Ground-state energy of soft matter in 6 dimensions with the harmonic contact repulsion max(0, 1 − r/2.2)²

Identical classical particles lie in 6 dimensions at mean density 1, with the pair energy v(r) = max(0, 1 − r/2.2)². They may coincide. Bound e₀, the infimum of the energy per particle e over all periodic configurations, with any cell and any number of particles in it.

Bounds are rounded outwards (lower ones down, upper ones up). Unless stated otherwise, gaps come from the printed bounds.

Poisson summation gives, for any smooth and rapidly falling radial h,
e = [ĥ(0) − h(0)]/2 + ½ Σ n (v − h)(r) + ½ Σ m ĥ(k),
where n is the mean number of partners at distance r, m ≥ 0 is the Bragg intensity at |k| > 0 (1 for each reciprocal vector of a lattice), and transforms use exp(−2πik·x). The first term is Cohn and Kumar's bound if h ≤ v and ĥ ≥ 0. Numerically v̂(0) = 20.926, and v̂ dips to −0.054 at k = 0.78, so h = v isn't allowed. The E₆* crystal has its first Bragg shell at 1.290, and putting that at the dip would take (1.290/0.78)⁶ = 20 particles per site.

The best trial crystal from a wider scan, and four of its rivals, with each pair on a site costing v(0) = 1. Both v and e use the unrounded r, and e covers all shells, with the tail bounded.
crystal | per site | first three r (n) on other sites | v(r) | e, at most
D₆* | 1 | 1.122 (12), 1.375 (64), 1.587 (60) | 0.240, 0.141, 0.0775 | 9.75
E₆* | 1 | 1.265 (54), 1.55 (72), 2.001 (432) | 0.180, 0.0873, 0.00820 | 9.80
A₆* | 1 | 1.089 (14), 1.406 (42), 1.54 (70) | 0.255, 0.130, 0.0901 | 9.92
A₆ | 4 | 1.515 (168), 2.143 (840), 2.624 (1400) | 0.0969, 0.000680, 0 | 9.93
D₆⁺ | 2 | 1.375 (64), 1.587 (120), 2.1 (384) | 0.141, 0.0775, 0.00207 | 10.06

A certificate of degree 3. With x = 0.5πr² and y = πk²/0.5, the transform takes x, x², x³ times e⁻ˣ to 3 − y, 12 − 8y + y², 60 − 60y + 15y² − y³ times 0.5^(−3) e⁻ʸ. So
h = (0.869 − 0.154x + 0.264x² − 0.0346x³) e⁻ˣ has
ĥ = 0.5^(−3) (1.499 + 0.118y − 0.255y² + 0.0346y³) e⁻ʸ.
Interval arithmetic proves h ≤ v and ĥ ≥ 0. It's nearly tight at r = 0.32 (v = 0.7302, h = 0.7245), r = 2.18 (v = 8.264×10⁻⁵, h = 2.150×10⁻⁵) and k = 0.87 (ĥ = 0.00099). With ĥ(0) = 11.992 it gives e₀ ≥ 5.5.

Higher degrees, verified in the same way, with the best of five widths. Gaps are relative to the correlation energy, 0.71, by which the upper bound undercuts the 10.46 of uncorrelated particles. The shells (uncertified) are the first with a weight over 0.001 in the relaxed optimum, the cheapest n, m ≥ 0 that obey Poisson's formula to that degree. No configuration need have them.
degree | x/πr² | r (n) | k (m) | lower bound | gap | seconds (for that width)
3 | 0.5 | 0.317 (15.4), 2.18 (2187) | 0.865 (102) | 5.72 | 568% | 0.06
7 | 0.5 | 0.383 (19.8), 2.143 (1614), 3.43 (3.92×10⁴) | 0.807 (72.8), 1.25 (412) | 7.27 | 349% | 0.05
15 | 0.5 | 0.395 (4.69), 0.475 (17), 2.132 (1477) | 0.795 (63.3), 1.218 (260) | 7.51 | 315% | 0.07
27 | 0.8 | 0.265 (3.1), 0.509 (19.2), 2.131 (1462) | 0.793 (61.6), 1.219 (246) | 7.57 | 307% | 0.1
41 | 1.5 | 0.269 (3.3), 0.513 (19), 2.131 (1461) | 0.792 (61.4), 1.219 (246) | 7.57 | 307% | 0.3
So 7.57 ≤ e₀ ≤ 9.75.

The gap, from unrounded values, shell by shell in the best trial state:
shell | n or m | share of gap
r = 1.122 | 12 | 6.6%
r = 1.375 | 64 | 31.4%
r = 1.587 | 60 | 21.2%
k = 1.26 | 60 | 0.4%
k = 1.782 | 252 | under 0.1%
k = 2.182 | 544 | under 0.1%
Farther shells supply 40.4%.

The last h also proves e₀ ≥ 8.03ρ − 0.46 at every density ρ.